Moment hierarchy for the spin-1/2 Heisenberg model on a bond-depleted body-centred cubic lattice, J = (1, 0.5, 0.5)

Spins 1/2 sit on an infinite body-centred cubic lattice with 2/5 of its bonds removed. Its 3D cell has five sites (A1 to A4, B), and A2(1,0,0) is A2 shifted by (1,0,0) cells. Each cell's twelve bonds form three symmetry classes:
class 1, J₁ = 1: A1–A2, A1–A3, A2–A4, A3–A4 (making squares)
class 2, J₂ = 0.5: A1–A2(1,0,0), A1–A3(1,0,0), A2–A4(−1,0,0), A3–A4(−1,0,0) (making squares)
class 3, J₃ = 0.5: A1–B(1,0,−1), A2–B, A3–B(−1,1,−1), A4–B(1,1,0) (making four-arm stars)
H = Σ J Sᵢ·Sⱼ counts each bond once, with ħ = 1. Bound the ground-state energy per site, e.

Bounds and proved ranges are rounded outwards (lower ends down, upper ends up), and a tiny safety margin can shift even round values. Gaps and percentages come from the printed numbers.

Let c₁, c₂, c₃ be the means of ⟨S·S⟩ over each class. Then e = 0.8 c₁ + 0.4 c₂ + 0.4 c₃. Squares give a first bound. Their four-spin terms cancel by S×S = iS, and an unbonded pair is given its extreme S·S.
Let S be A1's spin, and L₁ the sum over A2, A3, L₂ the sum over A2(1,0,0), A3(1,0,0) and L₃ the spin of B(1,0,−1). For U = −2.77 S − 0.5 L₁ − 0.22 L₂ − 0.45 L₃ + iS×(L₁ + 0.45 L₂ + 0.9 L₃) and V = 1.38 + S·(L₁ + 0.45 L₂ + 0.9 L₃),
  0 ≤ U†·U + V² = 7.659075 + 9.07 S·L₁ + 4.5533 S·L₂ + 8.343 S·L₃ + L₁² + 0.895 L₁·L₂ + 1.8 L₁·L₃ + 0.200275 L₂² + 0.8055 L₂·L₃ + 0.81 L₃².
On average S·L₁ = 2c₁, S·L₂ = 2c₂, S·L₃ = c₃, L₁² ≤ 2, L₁·L₂ ≤ 1, L₁·L₃ ≤ 0.5, L₂² ≤ 2, L₂·L₃ ≤ 0.5 and L₃² = 0.75, so 18.14 c₁ + 9.1066 c₂ + 8.343 c₃ ≥ −12.864875.
Let S be B's spin, and L₃ the sum over A1(−1,0,1), A2, A3(1,−1,1), A4(−1,−1,0). For U = −3S − 0.5 L₃ + iS×L₃ and V = 1.5 + S·L₃,
  0 ≤ U†·U + V² = 9 + 10S·L₃ + L₃².
On average S·L₃ = 4c₃ and L₃² ≤ 6, so 40c₃ ≥ −15.
Multiplying by 0.0441 and 1603/2000000 and adding gives e ≥ −0.57937 + R, with the remainder R = 0.00003 c₁ − 0.00161 c₂ + 0.00002 c₃ (rounded away from zero). Since c₁ ≥ −3/4, c₂ ≤ 1/4 and c₃ ≥ −3/4, R ≥ −0.00044. So e ≥ −0.5799.

Any state bounds e from above. These repeat a unit along the given cell vectors, perhaps with commuting or disjoint gates on top, so that interval arithmetic can evaluate them on the infinite lattice.
optimized unit | repeated by | e ≤
ten unentangled spins | (1,0,0) (1,−1,1) (0,1,1) | −0.4 + 10⁻⁶
ten spins with 24 commuting gates exp(−iθSᶻSᶻ), one a bond, in local axes | (1,0,0) (1,−1,1) (0,1,1) | −0.5016
two 10-site clusters | (2,0,0) (1,−1,−1) (0,1,−1) | −0.4949
two 10-site clusters joined by two 4-site and four 3-site gates | (2,0,0) (1,−1,−1) (0,1,−1) | −0.5132

The matrix ⟨P†Q⟩ over any list of operators is positive semidefinite in every state. A ground state averaged over symmetries keeps its energy, so entries can be equated under translations and 4 point operations, and many vanish or coincide by spin symmetries and time reversal. Optimizing over the remaining entries, or moments, is a semidefinite program, whose dual certificate is verified in interval arithmetic. Lists are centred on A1 and B, with 1 included, and reach is the sum of an operator's sites' distances from the centre, in bonds. For example, with A1, A2, A2(1,0,0) as sites 0 to 2, the matrix's real part, summed over components, includes
P \ Q | S₀ | S₁ | S₂ | iS₀×S₁ | iS₀×S₂
S₀ | 3/4 | c₁ | c₂ | −c₁ | −c₂
S₁ | c₁ | 3/4 | ⟨S₁·S₂⟩ | c₁ | 0
S₂ | c₂ | ⟨S₁·S₂⟩ | 3/4 | 0 | c₂
iS₀×S₁ | −c₁ | c₁ | 0 | 3/8 − (1/2)c₁ | (1/2)⟨S₁·S₂⟩
iS₀×S₂ | −c₂ | 0 | c₂ | (1/2)⟨S₁·S₂⟩ | 3/8 − (1/2)c₂

rung | operators added (how many at each centre) | moments | e ≥ | relative gap to −0.5132 | uncertified c₁, c₂, c₃ | seconds
1 | Sᵢ to reach 1 (6+5) | 12 | −1.2001 | 134% | −0.750, −0.750, −0.750 | <0.1
2 | Sᵢ to reach 2 (18+21) | 80 | −1.2001 | 134% | −0.750, −0.750, −0.750 | <0.1
3 | Sᵢ·Sⱼ on bonds to reach 1 (5+4) | 80 | −0.7859 | 53% | −0.513, −0.440, −0.499 | <0.1
4 | Sᵢ×Sⱼ on bonds to reach 3 (24+20) | 344 | −0.5642 | 9.9% | −0.395, −0.277, −0.344 | 0.1
5 | rank-2 SᵢSⱼ on bonds to reach 1 (5+4) | 344 | −0.5642 | 9.9% | −0.395, −0.277, −0.344 | 0.1
6 | products of spins two steps apart to reach 2 (66+66) | 1154 | −0.5467 | 6.5% | −0.393, −0.255, −0.325 | 1
7 | three-spin products to reach 2 (40+24) | 1154 | −0.5454 | 6.3% | −0.393, −0.257, −0.321 | 1
8 | Sᵢ·Sⱼ on bonds to reach 5 (61+84); rank-2 SᵢSⱼ on bonds to reach 3 (24+20); three-spin products to reach 4 (156+88) | 4209 | −0.5410 | 5.4% | −0.391, −0.256, −0.314 | 33
Rank 2 is the symmetric traceless part of the tensor product, and pairs two steps apart get all three products. Three-spin products live on connected triples, as Sᵢ(Sⱼ·Sₖ) and Sᵢ·(Sⱼ×Sₖ). The levels of a two-arm star require 2c₁ ≥ −1, but rungs 1, 2 and 3 have −1.500, −1.500 and −1.026. Rung 4 has −0.790.

Starting from rung 7's −0.5454, each group of operators is either dropped or extended by one shell, and the extensions' gains were used to choose rung 8:
operators | e ≥ if dropped | next reach (how many) | moments | e ≥ if extended
Sᵢ | −0.5557 | 3 (51+57) | 2088 | −0.5417
Sᵢ·Sⱼ on bonds | −0.5454 | 3 (24+20) | 1490 | −0.5453
Sᵢ×Sⱼ on bonds | −0.5557 | not run | – | –
rank-2 SᵢSⱼ on bonds | −0.5454 | 3 (24+20) | 1490 | −0.5454
products of spins two steps apart | −0.5546 | not run | – | –
three-spin products | −0.5467 | 3 (116+88) | 1490 | −0.5421
Of the extensions that were run, that of Sᵢ gains most, 0.0037 or 11% of that rung's gap. Adding Sᵢ·Sⱼ on bonds gained 0.4142 at first, but none of that is lost by dropping them now.

Rung 8 raises the −0.5799 worked out above to −0.5410, with a separate certificate that isn't printed. So −0.5410 ≤ e ≤ −0.5132, which is 0.1132 to 0.1410 below the unentangled state's −0.4. Quantum Monte Carlo on 1440 sites at temperature 1/40 gives an uncertified −0.5212 ± 0.0001, 71% of the way from the lower bound to the upper. Minimizing and maximizing a mean under rung 7 and e ≤ −0.5132 bounds it too.
symmetry-averaged mean | rung 8, uncertified | best trial state | proved range
c₁ | −0.391 | −0.387 | −0.464 to −0.289
c₂ | −0.256 | −0.249 | −0.374 to −0.094
c₃ | −0.314 | −0.261 | −0.371 to −0.164
S·S on A1–A4 (2 steps) | 0.241 | not run | ≥ 0.147
S·S on A1–A1(1,0,0) (2 steps) | 0.196 | not run | ≥ 0.034
S·S on A1–A4(0,0,−1) (3 steps) | −0.198 | not run | ≥ −0.387
S·S on A1–B(0,0,−1) (3 steps) | −0.208 | not run | not run
S·S on A1–A2(0,0,−1) (4 steps) | 0.210 | not run | not run

At other values of the spin S, rung 7 and a state with commuting gates, its repeating unit and angles chosen afresh for each row, give these bounds, beside the rung's uncertified means, all divided by S²:
S | e/S² ≥ | e/S² ≤ | relative gap | c₁ | c₂ | c₃ | S·S on A1–A4
1 | −1.8723 | −1.7908 | 4.6% | −1.26 | −1.03 | −1.13 | 0.98
3/2 | −1.7766 | −1.7246 | 3.0% | −1.16 | −1.03 | −1.08 | 0.99
2 | −1.7305 | −1.6924 | 2.3% | −1.12 | −1.02 | −1.06 | 0.99
5/2 | −1.7035 | −1.6735 | 1.8% | −1.10 | −1.02 | −1.05 | 0.99
3 | −1.6857 | −1.6610 | 1.5% | −1.08 | −1.02 | −1.04 | 0.99